BHe⁶⁺ at a bond length of 0.15: a moment bootstrap for the energy, and which identities to add

An electron moves around two fixed nuclei on the z axis: A, of charge 5, at z = −0.075, and B, of charge 2, at z = 0.075. The boron nucleus is A, not B. The electron's distances are a from A and b from B. E is the ground-state energy. In atomic units, without the constant Coulomb energy between A and B,
  H = −∇²/2 + V, with V = −5/a − 2/b.
A large variational calculation gives E ≈ −21.6784 (computed), and the continuum starts at 0. The task is to prove a lower bound without a basis set.

The configurations are |a − b| ≤ 0.15 ≤ a + b. Let c = (a² + b² − 0.0225)/(2ab), the cosine of the angle between the directions to A and B. The lowest state is unique and has no nodes, so it is a function of a and b. With Δ = ∇²,
  |∇a|² = 1, |∇b|² = 1, ∇a·∇b = c, Δa = 2/a, Δb = 2/b.

Let ψ be the lowest state, ⟨X⟩ the mean of X with weight |ψ|², and g = ∇ ln ψ. For any function f, ⟨f(H − E)⟩ = 0, which after integrating by parts reads
  ⟨f|g|²/2 + f(V − E) − Δf/4⟩ = 0.
For any vector field Y, integrating by parts gives
  ⟨Y·g + div Y/2⟩ = 0,
where div(h∇v) = ∇h·∇v + hΔv. Here Y and ∇f must stay bounded near the charges, have no jumps, and grow at most like a power, so that no boundary term is left. The bootstrap keeps a few of these identities, forgets that they come from a wave function, and allows any probability distribution of the configuration and of g that satisfies them. The bound is the lowest energy of any allowed distribution. An identity that this distribution already satisfies can't improve it alone. One that it violates may not either, if other distributions tie with it. To prove a bound, add the identities with multipliers, so that f and Y become sums. Completing the square in g gives
  ⟨f(V − E) − Δf/4 + div Y/2 − |Y|²/(2f)⟩ ≤ 0, provided that f ≥ 0.
So if the function in these brackets is nowhere negative with E₀ in place of E, then (E − E₀)⟨f⟩ ≥ 0, and E ≥ E₀. “Proved” means that this was verified rigorously for all configurations by Bernstein subdivision. Proved bounds are rounded down, and the gaps and their percentages come from the bounds and E as printed. Limits are for ε → 0⁺, and a vanishing probability can still add to a mean that is large there. The distributions are rounded, so they meet even the kept identities only to within about 3% of their terms.

Each round scans a list of 28 simple identities for single additions, taking each f with its matching Y. It also looks for groups, by adding all the identities up to some degree and, if they gain, dropping the least useful in turn. It sets aside additions that gain too little, are numerically doubtful, or would bring more than 6 new identities or 17 in all. Of the rest it keeps the one with the largest estimate of ln(old gap/new gap)/(n + 1), even if another has a better bound. Here n is the number of identities added, and the gap is to the computed E. Any other additions shown are picked afterwards, and only if their bounds are worse and don't nearly tie. The tests on the distributions also come afterwards, and play no part in the choice.

Start with (1), (2) and (3):
  (1) f = 1: ⟨|g|²⟩/2 − 5⟨1/a⟩ − 2⟨1/b⟩ − E = 0.
  (2) Y = ∇a: ⟨∇a·g⟩ + ⟨1/a⟩ = 0.
  (3) Y = ∇b: ⟨∇b·g⟩ + ⟨1/b⟩ = 0.
With f = 1 and Y = 5∇a + 2∇b, E ≥ −24.5 is proved, which leaves a gap of 2.8 to the computed E.
The allowed distribution with the lowest energy is about this one (computed), which no wave function has:
  probability 1 at a = 0.5, b = 0.65 (on the axis, on the side of A), with g = −5∇a − 2∇b
  probability 5.5ε at a = 0.15 + ε, b = ε (at B), with g = −5∇a − 2∇b
  probability 5ε at a = ε, b = 0.15 + ε (at A), with g = −5∇a − 2∇b

Round 1. Some of the candidate identities, tested on this distribution with E = −24.5:
  (4) f = b: ⟨b|g|²⟩/2 − ⟨1/b⟩/2 − 2 − 5⟨b/a⟩ − E⟨b⟩ = 0.
    Here the left side is 15.9 − 3.5 − 2.0 − 10.3 + 15.9 ≈ 16.0.
  (5) Y = b∇a: ⟨b∇a·g⟩ + ⟨b/a⟩ + ⟨c⟩/2 = 0.
    Here the left side is −4.55 + 2.05 + 0.50 ≈ −2.00.
  (6) Y = a∇a: ⟨a∇a·g⟩ + 3/2 = 0.
    Here the left side is −3.50 + 1.50 ≈ −2.00.
  (7) Y = b∇b: ⟨b∇b·g⟩ + 3/2 = 0.
    Here the left side is −4.55 + 1.50 ≈ −3.05.
  (8) f = a: ⟨a|g|²⟩/2 − ⟨1/a⟩/2 − 5 − 2⟨a/b⟩ − E⟨a⟩ = 0.
    Here the left side is 12.3 − 3.5 − 5.0 − 3.2 + 12.3 ≈ 12.9.
  (9) Y = a∇b: ⟨a∇b·g⟩ + ⟨a/b⟩ + ⟨c⟩/2 = 0.
    Here the left side is −3.50 + 1.59 + 0.50 ≈ −1.41.
Adding identities to those kept so far would give (computed):
  (4), (5), (6) and (7): E ≥ −22.21
  (6), (8) and (9): E ≥ −24.32
Keep (4), (5), (6) and (7). Leaving one of them out would give, for example (computed):
  (4), (5) and (6) alone: E ≥ −22.47
  (4), (5) and (7) alone: E ≥ −24.33
With f = 1 + 0.83b and Y = (3.973 − 3a + 11b)∇a + (2.74 − 2.6b)∇b, E ≥ −22.23 is proved, which leaves a gap of 0.55.
The allowed distribution with the lowest energy is about this one (computed), which no wave function has:
  probability 0.61 at a = 0.152, b = 0.193 (on the side of A), with g = −4.86∇a − 1.93∇b
  probability 0.22 at a = 0.25, b = 0.1 (on the axis, on the side of B), with g = −3.99∇a − 2.29∇b
  probability 0.17 at a = 0.51, b = 0.66 (on the axis, on the side of A), with g = −6.27∇a − 0.66∇b
  probability ε at a = ε, b = 0.15 + ε (at A), with g = −5∇a − 2.09∇b

Round 2. Some of the candidate identities, tested on this distribution with E = −22.23:
  (8) as above.
    Here the left side is 5.00 − 3.11 − 5.00 − 2.32 + 5.21 ≈ −0.22.
  (9) as above.
    Here the left side is −1.42 + 1.16 + 0.39 ≈ 0.13.
  (10) f = ab: ⟨ab|g|²⟩/2 − ⟨a/b⟩/2 − ⟨b/a⟩/2 − 2⟨a⟩ − 5⟨b⟩ − ⟨c⟩/2 − E⟨ab⟩ = 0.
    Here the left side is 1.84 − 0.58 − 0.62 − 0.47 − 1.26 − 0.39 + 1.79 ≈ 0.31.
  (11) Y = ab∇a: ⟨ab∇a·g⟩ + 3⟨b⟩/2 + ⟨ac⟩/2 = 0.
    Here the left side is −0.540 + 0.378 + 0.101 ≈ −0.061.
  (12) Y = ab∇b: ⟨ab∇b·g⟩ + 3⟨a⟩/2 + ⟨bc⟩/2 = 0.
    Here the left side is −0.522 + 0.352 + 0.105 ≈ −0.065.
  (13) f = a²: ⟨a²|g|²⟩/2 − 3/2 − 2⟨a²/b⟩ − 5⟨a⟩ − E⟨a²⟩ = 0.
    Here the left side is 1.61 − 1.50 − 0.56 − 1.17 + 1.60 ≈ −0.02.
  (14) Y = a²∇a: ⟨a²∇a·g⟩ + 2⟨a⟩ = 0.
    Here the left side is −0.479 + 0.469 ≈ −0.010.
  (15) Y = a²∇b: ⟨a²∇b·g⟩ + ⟨a²/b⟩ + ⟨ac⟩ = 0.
    Here the left side is −0.464 + 0.278 + 0.202 ≈ 0.016.
  (16) f = b²: ⟨b²|g|²⟩/2 − 3/2 − 5⟨b²/a⟩ − 2⟨b⟩ − E⟨b²⟩ = 0.
    Here the left side is 2.27 − 1.50 − 1.63 − 0.50 + 2.20 ≈ 0.84.
Adding identities to those kept so far would give (computed):
  (8) and (9): E ≥ −22.11
  (10), (11) and (12): E ≥ −22.20
  (13), (14) and (15): E ≥ −22.14
  (9) and (16): E ≥ −21.87
Keep (9) and (16). Leaving one of them out would give, for example (computed):
  (9) alone: E ≥ −22.14
  (16) alone: E ≥ −22.12
With f = 1 + 0.31b + 0.3b² and Y = (4.429 − 2.6a + 6b)∇a + (1.85 + 2.5a − 2b)∇b, E ≥ −21.878 is proved, which leaves a gap of 0.20.
The allowed distribution with the lowest energy is about this one (computed), which no wave function has:
  probability 0.453 at a = 0.101, b = 0.169 (on the side of A), with g = −4.88∇a − 1.66∇b
  probability 0.34 at a = 0.32, b = 0.41 (on the side of A), with g = −5.14∇a − 1.55∇b
  probability 0.11 at a = 0.22, b = 0.07 (on the axis, on the side of B), with g = −4.18∇a − 2.21∇b
  probability 0.097 at a = 0.55, b = 0.4 (on the axis, on the side of B), with g = −4.61∇a − 2.07∇b

Round 3. Some of the candidate identities, tested on this distribution with E = −21.878:
  (17) Y = b²∇a: ⟨b²∇a·g⟩ + ⟨b²/a⟩ + ⟨bc⟩ = 0.
    Here the left side is −0.558 + 0.337 + 0.215 ≈ −0.006.
  (8) as above.
    Here the left side is 4.86 − 3.11 − 5.00 − 2.03 + 5.08 ≈ −0.20.
  (18) Y = b²∇b: ⟨b²∇b·g⟩ + 2⟨b⟩ = 0.
    Here the left side is −0.525 + 0.525 ≈ 0.000.
  (13) as above.
    Here the left side is 1.61 − 1.50 − 0.52 − 1.16 + 1.62 ≈ 0.05.
  (14) as above.
    Here the left side is −0.486 + 0.464 ≈ −0.022.
  (15) as above.
    Here the left side is −0.472 + 0.262 + 0.202 ≈ −0.008.
Adding identities to those kept so far would give (computed):
  (17): E ≥ −21.866
  (8): E ≥ −21.818
  (18): no gain (meaning under about 1% of what is left to gain)
  (13), (14) and (15): E ≥ −21.827
Keep (8). With f = 1 − 0.6a + 0.68b + 0.3b² and Y = (4.116 − 5.23a + 7.7b)∇a + (2.051 + 1.2a − 1.3b)∇b, E ≥ −21.822 is proved, which leaves a gap of 0.14.
The allowed distribution with the lowest energy is about this one (computed), which no wave function has:
  probability 0.397 at a = 0.1, b = 0.18 (on the side of A), with g = −4.64∇a − 1.81∇b
  probability 0.37 at a = 0.355, b = 0.408 (on the side of A), with g = −4.85∇a − 1.75∇b
  probability 0.16 at a = 0.197, b = 0.08 (on the side of B), with g = −3.95∇a − 2.33∇b
  probability 0.073 at a = 0.55, b = 0.4 (on the axis, on the side of B), with g = −4.36∇a − 2.21∇b

Round 4. Some of the candidate identities, tested on this distribution with E = −21.822:
  (17) as above.
    Here the left side is −0.554 + 0.329 + 0.219 ≈ −0.006.
  (18) as above.
    Here the left side is −0.525 + 0.529 ≈ 0.004.
  (12) as above.
    Here the left side is −0.486 + 0.364 + 0.109 ≈ −0.013.
  (11) as above.
    Here the left side is −0.507 + 0.397 + 0.104 ≈ −0.006.
  (15) as above.
    Here the left side is −0.487 + 0.269 + 0.207 ≈ −0.011.
  (14) as above.
    Here the left side is −0.505 + 0.485 ≈ −0.020.
Adding identities to those kept so far would give (computed):
  (17): E ≥ −21.813
  (11), (12) and (18): E ≥ −21.782
  (15): E ≥ −21.814
  (14): E ≥ −21.809
Keep (11), (12) and (18). Leaving one of them out would give, for example (computed):
  (12) and (18) alone: E ≥ −21.807
  (11) and (18) alone: E ≥ −21.814
With f = 1 − 0.1a + 0.17b + 0.2b² and Y = (4.5067 − 3.88a + 4.3b + 5ab)∇a + (1.6212 + 3.2a − 1.3b − 7ab + b²)∇b, E ≥ −21.786 is proved, which leaves a gap of 0.11.
One more round was tried, but did not end in a better proved bound.

With 13 identities, the gap is 3.8% of the first one, and 0.50% of the binding energy.